The mean square charge of Se in BSe⁻ from density matrices under an energy cap

BSe⁻ has a bond of 1.84 Å, with z pointing from B to Se. Ĥ is the Coulomb Hamiltonian of 10 electrons (30 more are frozen) in 8 orbitals: 8σ² 9σ² 4π⁴ 10σ² of Hartree–Fock (RHF) in aug-cc-pVDZ, and the 3 virtual combinations closest to the STO-3G space. Its rounded integrals define a finite-basis problem, not the continuum one. Energies are in mEh, with totals counted from E(RHF) = −2424.499 Eh. The Fock levels are 8σ −685 (79% on Se), 9σ −319 (60% on Se), 4π −151 (86% on Se), 10σ −117 (79% on B), 5π 413 (86% on B) and 11σ 700 (59% on B). Percentages are uncertified weights of orbitals on atoms and, below, of vectors in excitations i → a of the RHF determinant (only the largest are listed).

ψ is the lowest of 328 ¹A₁ states (in C₂v), and A is the mean square charge of Se, (n − 6)², where n counts the electrons in its valence atomic orbitals. Operators are projected on these states. Atomic orbitals are the valence STO-3G functions, projected on the active orbitals and Löwdin-orthogonalized. Enclose ⟨A⟩ in ψ by semidefinite programs over the 352 elements of the one- and two-electron density matrices, given the electron number N, the spin S and an upper bound U on the energy. Bounds are rounded outwards. Widths are taken from the printed bounds; other table entries, intermediate steps and diagnostics use unrounded values.

On the ¹A₁ states, verified factorizations give A₋ = 0 ≤ A ≤ A₊ = 16. Every state has ⟨O†O⟩ ≥ 0 for O ~ aa (D), a†a† (Q) and a†a (G), and ⟨O†O + OO†⟩ ≥ 0 for aaa (T1) and a†aa (T2). For O ~ a†a that keep its spin and spatial symmetry, the eigenstate ψ also obeys 8 Brillouin equations ⟨[Ĥ, O]⟩ = 0 (B) and, being the lowest, stability, ⟨[O†, [Ĥ, O]]⟩ ≥ 0 (St). So ⟨A⟩ lies between the extremes of A over all density matrices that pass these tests and have ⟨Ĥ⟩ ≤ U; no gap is needed. With U = −53.89, from full CI, verified dual solutions give these intervals, whose widths are in units of 0.393, the distance from RHF's 1.360 to the uncertified true 0.967:
conditions | largest block | seconds | energy ≥ | ⟨A⟩ | width
D and occupations ≤ 2 | 16 | 0.34 | −3454 | [−19.1, 13.9] | 84
DQ | 16 | 0.50 | −246 | [−4.2, 1.4] | 14
DQG | 24 | 1.3 | −57.8 | [0.78, 1.11] | 0.84
DQG + B | 24 | 1.3 | −57.8 | [0.81, 1.08] | 0.69
DQG + T1 + T2 | 160 | 32 | −54.10 | [0.928, 1.001] | 0.19
DQG + T1 + T2 + B | 160 | 29 | −54.10 | [0.936, 0.993] | 0.15

B removes 18% of the DQG width. It cannot raise the energy bound, since the relaxed set is closed under orbital rotations. T1 and T2 take the distance from that bound to U from 3.91 to 0.21, for which a square-root law predicts a width of 0.33×√(0.21/3.91) ≈ 0.076; it is 0.073. Keeping occupations between 0 and 2, DQG + B gives [0.79, 1.11] without D, [0.61, 1.15] without Q and [−4.0, 1.2] without G.

On states of this N and S, with the squares O†O sorted by O's spin, the DQG certificates read, with rounded multipliers, A − 0.78 ⪰ 0.0187(U − Ĥ) + squares, whose mean in ψ includes 69% from singlet G, 12% from singlet Q and 10% from triplet G; and 1.11 − A ⪰ 0.0231(U − Ĥ) + squares, whose mean in ψ includes 61% from singlet G, 17% from triplet G and 12% from singlet Q. DQG's extreme one-electron density matrices (uncertified) differ most in:
element | at the minimum | in ψ | at the maximum
4π–5π | 0.092 | 0.056 | 0.018
8σ–11σ | 0.003 | −0.010 | −0.030
4π (one orbital) | 1.953 | 1.976 | 1.985
5π (one orbital) | 0.070 | 0.045 | 0.040
The minimum has |⟨[Ĥ, O]⟩| = 48 for the rotation of 9σ into 11σ, and a violated doublet T2 condition, led by a†(5π) a(5π) a(5π). The maximum has |⟨[Ĥ, O]⟩| = 57 for the rotation of 8σ into 11σ, and a violated doublet T2 condition, led by a†(5π) a(5π) a(5π).

Looser caps give these intervals, beside the extremes over genuine states under the same cap:
cap U | all ¹A₁ states (uncertified) | DQG | DQG + B | DQG + B + St
none | – | [A₋, A₊] | [A₋, 15.7] | [A₋, 5.5]
0 (RHF) | [0.5, 1.7] | [0.4, 1.7] | [0.51, 1.50] | [0.51, 1.47]
−50.1 (CISD) | [0.82, 1.13] | [0.73, 1.19] | [0.77, 1.13] | [0.77, 1.13]
−53.89 (full CI) | [0.961, 0.974] | [0.78, 1.11] | [0.81, 1.08] | [0.81, 1.08]

With no cap, B and St leave 34% of DQG's interval, and B alone 98%. The RHF value, 1.3602, is first excluded by DQG, and DQG + T1 + T2 + B proves that correlation in this space lowers ⟨A⟩ by 0.367 to 0.425.